Cutting a 16-site piece of the square lattice into fragments: lower bounds in the Hubbard model

The sites, with one orbital each, lie on a square grid:

 1   2       3   4
 5   6   7   8   9
10  11  12
13  14
15  16

The 21 nearest-neighbour bonds are 1–2, 3–4, 5–6–7–8–9, 10–11–12, 13–14, 15–16, 1–5, 2–6, 3–8, 4–9, 5–10, 6–11, 7–12, 10–13, 11–14, 13–15 and 14–16. The Hamiltonian is H = −t Σ hᵢⱼ + Σ εᵢnᵢ + U Σ nᵢ↑nᵢ↓, where hᵢⱼ = Σσ (c†ᵢσ cⱼσ + h.c.) hops along a bond. Here t = 1 and U = 4, so energies are in units of t. The site energy εᵢ is −1 on site 16, and 0 elsewhere.

We bound E₀, the lowest energy of this finite lattice model with 15 electrons, using interacting pieces of at most six sites.

Bounds are rounded outwards (lower ones down, upper ones up), unless marked “about”. Gaps and percentages come from the printed numbers.

From above, the best determinant found gives −10.874 and a matrix-product state of bond dimension 200 gives E₀ ≤ −12.347, with a hopping energy of −16.7. For a lower bound, put xᵢ = nᵢ − 1 and qᵢ = xᵢ²/2. Since Σxᵢ = −1, the on-site terms equal 4Σqᵢ − x₁₆ − 3, and any multiple μ(Σxᵢ + 1) can be subtracted. If H is cut into pieces, E₀ is at least the sum of their lowest eigenvalues, each taken over all electron numbers N and spins S (Anderson's bound).

Start with the bonds. Each term is shared equally among those of the 21 pieces that contain it. Here μ = −2.4, which leaves a constant of −0.6. Like pieces share a row.

piece | how many | N, S | energy ≥
−h₁₂ + 2(q₁ + q₂) + 1.2(x₁ + x₂) | 3 | 2, 0 | −1.237
−h₁₅ + 2q₁ + (4/3)q₅ + 1.2x₁ + 0.8x₅ | 5 | 2, 0 | −1.350
−h₂₆ + 2q₂ + q₆ + 1.2x₂ + 0.6x₆ | 2 | 2, 0 | −1.427
−h₅₆ + (4/3)q₅ + q₆ + 0.8x₅ + 0.6x₆ | 4 | 2, 0 | −1.506
−h₅,₁₀ + (4/3)(q₅ + q₁₀) + 0.8(x₅ + x₁₀) | 4 | 2, 0 | −1.442
−h₆,₁₁ + q₆ + q₁₁ + 0.6(x₆ + x₁₁) | 1 | 2, 0 | −1.562
−h₁₄,₁₆ + (4/3)q₁₄ + 2q₁₆ + 0.8x₁₄ + 0.7x₁₆ | 1 | 2, 0 | −1.335
−h₁₅,₁₆ + 2(q₁₅ + q₁₆) + 1.2x₁₅ + 0.7x₁₆ | 1 | 2, 0 | −1.258

So E₀ ≥ −0.6 − 3×1.237 − 5×1.350 − 2×1.427 − 4×1.506 − 4×1.442 − 1.562 − 1.335 − 1.258 = −29.862. The pieces' ground states disagree: ⟨q₂⟩ is 0.138 in {1, 2} but 0.173 in {2, 6} (the symmetry-averaged trial state has 0.089). Moving a little of a term to the piece where it contributes the higher energy raises the sum.

The next table tunes the shares, then adds a free-electron piece that spans the whole graph (its minimum is −Σ|one-electron levels|), and then lets overlapping pieces trade terms Sᵢ·Sⱼ, xᵢxⱼ and longer hops that cancel in the sum. Each entry has its own tuned μ. A linking piece is a bond that those rings miss, with its neighbours if that makes at most six.

pieces | how many | sites in each | equal | tuned | free piece | trades | gap/hopping energy | seconds
bonds | 21 | 2 | −29.80 | −29.53 | −19.29 | −19.29 | 42% | 2.5
stars (a site and its neighbours) | 16 | 3–5 | −18.40 | −16.72 | −16.37 | −16.09 | 22% | 5.5
connected triples | 38 | 3 | −21.40 | −20.31 | −17.62 | −17.36 | 30% | 8.0
squares with linking pieces | 7 | 4–6 | −16.53 | −15.65 | −15.40 | −15.23 | 17% | 5.5
connected sets of four | 67 | 4 | −20.70 | −15.15 | −15.12 | −14.71 | 14% | 130
fused squares (joined in pairs where they share a bond) with linking pieces | 6 | 4–6 | −15.59 | −14.19 | −14.19 | −13.96 | 9.7% | 18

For the fused squares with linking pieces, the three steps remove 43%, 0% and 7% of the equal shares' gap. The connected sets of four end above the squares with linking pieces, although the latter have up to six sites. Without the free piece, the tuned bonds do worse than simply dropping U, which gives about −21.80.

Here is a whole certificate on the fused squares with linking pieces, with the shares from the column “tuned” rounded. Here μ = −1.1, which leaves a constant of −1.9. A piece's slack is its mean in the trial state less its bound.

piece | copies | N, S | energy ≥ | slack
−(h₁₂ + h₁₅ + h₂₆) − 0.85h₅₆ − 0.55h₅,₁₀ − 0.2h₆,₁₁ − 0.1h₁₀,₁₁ + 4(q₁ + q₂) + 3.3q₅ + 2.25q₆ + 0.8q₁₀ + 0.35q₁₁ + 1.1(x₁ + x₂) + 0.8x₅ + 0.55x₆ + 0.35x₁₀ + 0.1x₁₁ | 1 | 6, 0 | −2.628 | 0.356
−(h₃₄ + h₄₉) − 0.65(h₃₈ + h₈₉) + 3.45(q₃ + q₉) + 4q₄ + 0.75q₈ + 0.95(x₃ + x₉) + 1.1x₄ + 0.35x₈ | 1 | 3, 1/2 | −1.880 | 0.103
−0.35(h₃₈ + h₈₉) − 0.5h₆₇ − h₇₈ − 0.3h₇,₁₂ + 0.55(q₃ + q₉) + 0.5q₆ + 3.25(q₇ + q₈) + 0.25q₁₂ + 0.15(x₃ + x₆ + x₉) + 0.8x₇ + 0.75x₈ + 0.05x₁₂ | 1 | 6, 0 | −1.528 | 0.383
−0.1h₅₆ − 0.05h₅,₁₀ − 0.5h₆₇ − 0.75h₆,₁₁ − 0.7h₇,₁₂ − 0.15h₁₀,₁₁ − h₁₁,₁₂ + 0.25(q₅ + q₁₀) + 1.15q₆ + 0.75q₇ + 1.95q₁₁ + 3.75q₁₂ + 0.1(x₅ + x₁₀) + 0.35x₆ + 0.3x₇ + 0.25x₁₁ + 1.05x₁₂ | 1 | 4, 0 | −2.067 | 0.518
−0.05(h₅₆ + h₆,₁₁) − 0.4(h₅,₁₀ + h₁₀,₁₁) − 0.45h₁₀,₁₃ − 0.15h₁₁,₁₄ − 0.1h₁₃,₁₄ + 0.45q₅ + 0.1q₆ + 2.15q₁₀ + 0.5q₁₁ + 0.65q₁₃ + 0.3q₁₄ + 0.2(x₅ + x₁₀) + 0.05x₆ + 0.1x₁₁ + 0.15(x₁₃ + x₁₄) | 1 | 5, 1/2 | −1.008 | 0.241
−0.35h₁₀,₁₁ − 0.55h₁₀,₁₃ − 0.85h₁₁,₁₄ − 0.9h₁₃,₁₄ − (h₁₃,₁₅ + h₁₄,₁₆ + h₁₅,₁₆) + 0.8q₁₀ + 1.2q₁₁ + 3.35q₁₃ + 3.7q₁₄ + 4(q₁₅ + q₁₆) + 0.45x₁₀ + 0.65x₁₁ + 0.95(x₁₃ + x₁₄) + 1.1x₁₅ + 0.1x₁₆ | 1 | 5, 1/2 | −3.237 | 0.300

So E₀ ≥ −1.9 − 2.628 − 1.880 − 1.528 − 2.067 − 1.008 − 3.237 = −14.248. The slacks add up to 1.901, which is this certificate's gap, and 27% of that lies in the piece on {5, 6, 7, 10, 11, 12}. The best entry in the table of all the cuts gives −13.96 ≤ E₀ ≤ −12.347.